The one-dimensional exponential model of [He–H–He]³⁺

Two electrons on a continuous line repel by w(r) = exp(−r/3), in atomic units. Fixed nuclei of charges 2, 1 and 2 at x = −2, 0 and 2 attract each with v(x) = −2 exp(−|x + 2|/3) − exp(−|x|/3) − 2 exp(−|x − 2|/3). E is the lowest singlet. Nuclear repulsion is not included.

Bounds, including those on v, orbital energies and Onsager's cost, are rounded outwards (lower ones down, upper ones up). Gaps and the percentage recovered come from the printed numbers.

Cutting the line at ±7 with Neumann conditions can only lower E, and v ≥ −0.575 outside. With one or two electrons out there, their repulsion dropped and the rest bounded as below, the energy is at least −2.824 − 0.575 = −3.399 or −2 × 0.575 = −1.150. So a lower bound for |x| < 7 holds on the whole line, up to −3.399.

At the nuclei, v(0) = −2 exp(−2/3) − 1 − 2 exp(−2/3) = −3.054 and v(2) = −2 exp(−4/3) − exp(−2/3) − 2 = −3.041. Inside the cuts, orbitals 1 to 3 have energies of at least −2.824, −2.493, −2.039. Dropping w gives E ≥ −2 × 2.824 = −5.648.

Onsager: w is positive definite, so the two electrons with countercharges 0.5, 0.8 and 0.5 at −2, 0 and 2 have energy ≥ 0, self-terms included. In place of their repulsion, v becomes −1.5 exp(−|x + 2|/3) − 0.2 exp(−|x|/3) − 1.5 exp(−|x − 2|/3), at a cost of ½(2 + 0.5² + 0.8² + 0.5²)w(0) + 0.8w(2) + 0.25w(4) ≤ 2.047. The new levels inside the cuts give E ≥ −2 × 1.709 − 2.047 = −5.465, recovering 30% of w's effect (about 0.606).

A preliminary trial state gives E ≤ −5.04. Bazley's inequality w ≥ P[P(w + c)⁻¹P]⁻¹P − c holds for any projection P and shift c > 0. If P keeps the orbital products with energy under the cutoff −5.04 + c, all others stay at or above −5.04, and a finite matrix gives the bound. For the orbitals (1,1) alone, ⟨w⟩ ≈ 0.663 would become 1/0.8874 − 0.5 ≈ 0.627 at c = 0.5. The cutoff −4.54 keeps (1,1), (1,2), (1,3) and (2,2), where 1/(w + 0.5) ≈ [[0.887, 0, −0.105, −0.119], [0, 0.853, 0, 0], [−0.105, 0, 0.978, 0.159], [−0.119, 0, 0.159, 1.013]]. From unrounded entries and orbital energies, H becomes [[−4.9912, 0, 0.1050, 0.1190], [0, −4.6432, 0, 0], [0.1050, 0, −4.3027, −0.1538], [0.1190, 0, −0.1538, −4.4593]], which gives −5.043. The best trial state's main configurations in the first eight orbitals have these uncertified weights.
orbitals | energy | in that matrix's lowest state | in the best trial state
(1,1) | −2 × 2.824 = −5.648 | 0.9062 | 0.9033
(2,2) | −2 × 2.493 = −4.986 | 0.0593 | 0.0611
(1,3) | −2.824 − 2.039 = −4.863 | 0.0345 | 0.0353
all others | – | under 0.0005 | 0.0003

Rayleigh–Ritz with walls at ±7 gives upper bounds, and gaps are relative to w's effect, 0.606.
c | cutoff | Neumann states | lower | upper | gap | time
0.5 | −4.54 | 4 | −5.0422 | −5.0409 | 0.21% | 50 ms
1.5 | −3.54 | 12 | −5.04171 | −5.04129 | 0.069% | 50 ms
3 | −2.04 | 33 | −5.04158 | −5.04143 | 0.025% | 60 ms
10 | 4.96 | 153 | −5.041524 | −5.041509 | 0.0025% | 90 ms
At the fixed cutoff −2.04, c = 0.15 gives −5.042057, c = 1.5 gives −5.041671, c = 3 gives −5.041578 and c = 3.3 gives only the omitted states' −2.04 − 3.3 = −5.34. Altogether −5.041524 ≤ E ≤ −5.041509.

Moving the three nuclei gives:
spacings | nuclear repulsion | that plus E
1, 1 | 4w(1) + 4w(2) = 4.9198 | [−1.31606, −1.31605]
1.5, 1.5 | 4w(1.5) + 4w(3) = 3.8976 | [−1.71048, −1.71047]
2, 2 | 4w(2) + 4w(4) = 3.10805703 | [−1.933467, −1.933451]
2.5, 2.5 | 4w(2.5) + 4w(5) = 2.4939 | [−2.07752, −2.07751]
3.5, 3.5 | 4w(3.5) + 4w(7) = 1.6335 | [−2.29331, −2.29330]
The total falls at each step outwards.